Sum-rule bounds on the frontier π polarizability of tetracene

Tetracene, C₁₈H₁₂, has the SMILES c1ccc2cc3cc4ccccc4cc3cc2c1, whose order numbers its heavy atoms. It is held planar, with these (y, z) in Å and their images under y → −y and z → −z: C1 (−0.72, −4.89), C3 (1.41, −3.71), C4 (0.73, −2.45), C5 (1.41, −1.24), C6 (0.73, 0). Hydrogens lie on the outer bisectors, with C–H = 1.09 Å. Ĥ is the Coulomb Hamiltonian of 6 of its 18 valence π electrons (114 electrons in all are frozen) in 11 orbitals: π₇² π₈² π₉² of Hartree–Fock (RHF) in 6-31G, and the lowest 8 of the 9 virtual π combinations closest to the STO-3G space. Its rounded integrals define a finite-basis problem, not the continuum one. Energies are in Eh, with totals counted from E(RHF) = −688.392 Eh. The Fock levels are π₇ −0.313, π₈ −0.302 (14% each on C15 and C6), π₉ −0.233, π₁₀ 0.103, π₁₁ 0.186 (14% each on C15 and C6), π₁₂ 0.198, π₁₃ 0.278, π₁₄ 0.286, π₁₅ 0.327, π₁₆ 0.387 (12% each on C15 and C6) and π₁₇ 0.473. Percentages are uncertified weights of orbitals on atoms and, below, of vectors in excitations i → a of the RHF determinant (only the largest are listed).

ψ is the lowest of 2325 ¹Ag states (in D₂h). An excited state n, at ω above it, has strength s = |⟨n|Z|ψ⟩|², where Z sums the electrons' coordinates. Bound α_zz = 2Σs/ω, and likewise α_yy, in atomic units, from the sums m_k = Σsωᵏ, which are expectation values in ψ, and a sharp floor under ω. Bounds are rounded outwards. Widths are taken from the printed bounds; other table entries, intermediate steps and diagnostics use unrounded values.

Z takes ψ into 2250 excited ¹B₁u states, as 43% π₈ → π₁₀, 41% π₉ → π₁₁ and 5.9% π₇ → π₁₄. The lowest (48% π₈ → π₁₀) has ω ≥ Δ = 0.224. Both ψ and Δ come from an untimed diagonalization, and are then verified. The sums are m₀ = 28.6010, m₁ = 9.42810, m₂ = 3.46692 and m₃ = 1.60772. Putting every ω at Δ gives Unsöld's α_zz ≤ 2m₀/Δ = 57.202/0.224 ≈ 256. The mean is a₁ = m₁/m₀ = 0.32964, so by convexity α_zz ≥ 57.202/0.32964 ≈ 173. With the variance b₁² = m₂/m₀ − a₁² ≈ 0.01255, the worst case is a 2×2 matrix with elements a₁, b₁ and a* that has one level at Δ. That needs a* = 0.224 + 0.01255/(0.32964 − 0.224) ≈ 0.3428, so α_zz ≤ 57.202/(0.32964 − 0.01255/0.3428) ≈ 196. From m₃ the true element is a₂ ≈ 0.9652, and 57.202/(0.32964 − 0.01255/0.9652) ≈ 180.6 is a lower bound again. In general the sums through m_2k fix k Lanczos steps, and α_zz = 2m₀/(a₁ − b₁²/(a₂ − b₂²/…)). As the derivatives of 1/ω alternate in sign, this is too low when cut off after a_k (Gauss), and too high when closed by the a* that puts a pole at Δ (Radau):
k | a_k | b_k | a* | α_zz ≥ | ≤ | width/middle
1 | 0.3296 | 0.1120 | 0.3428 | 173 | 196 | 12%
2 | 0.9652 | 0.3082 | 0.3766 | 180.6 | 183.4 | 1.5%
3 | 1.121 | 0.4161 | 0.4565 | 181.37 | 181.80 | 0.24%
4 | 1.353 | 0.5663 | 0.5816 | 181.474 | 181.565 | 0.050%
5 | 1.553 | 0.6850 | 0.7069 | 181.496 | 181.520 | 0.013%

The 5 steps take 26 ms. At k = 2, Gauss puts the rounded strengths 27.79 at 0.310 and 0.81 at 0.984, and Radau 5.19 at 0.224, 22.92 at 0.337 and 0.49 at 1.111. The uncertified spectrum's main lines are 26.5 at 0.304 (49% π₉ → π₁₁) and 0.624 at 0.436 (57% π₇ → π₁₄). Radau's pole at Δ gives 25% of its bound, but the real level only 0.028% of α_zz. The upper side has 68% of the unrounded slack. The oscillator strengths sum to 2m₁ = 18.9, against 6 active electrons, and Kirkwood's continuum formula 4m₀²/6 = 545.3 is no lower bound here: it exceeds the upper one.

Y takes ψ into 2250 excited ¹B₂u states, as 36% π₉ → π₁₀, 28% π₇ → π₁₂ and 27% π₈ → π₁₁. The lowest (89% π₉ → π₁₀) has ω ≥ Δ = 0.213. Here m₀ = 8.899, so α_yy ≤ 17.80/0.213 ≈ 83.6, and then:
k | a_k | b_k | a* | α_yy ≥ | ≤ | width/middle
1 | 0.3450 | 0.1113 | 0.3068 | 51.5 | 58.5 | 13%
2 | 0.6031 | 0.3439 | 0.6120 | 54.8 | 56.6 | 3.2%
3 | 0.7547 | 0.3329 | 0.9898 | 56.10 | 56.43 | 0.59%
4 | 1.216 | 0.4465 | 1.093 | 56.352 | 56.408 | 0.099%

By each table's last row, the difference α_zz − α_yy lies in [125.088, 125.168], and its sign is settled at k = 1. At a frequency ν < 0.224, 2/ω becomes 1/(ω − ν) + 1/(ω + ν). At k = 5, the ν² coefficient of α_zz lies in [1911.1, 1915.8], and α_zz(ν) in:
ν | k = 1 | k = 2 | k = 5
0.067 | [181, 210] | [189.4, 193.5] | [190.508, 190.560]
0.13 | [205, 270] | [218, 231] | [220.94, 221.20]
0.2 | [274, 742] | [307, 440] | [315.4, 320.8]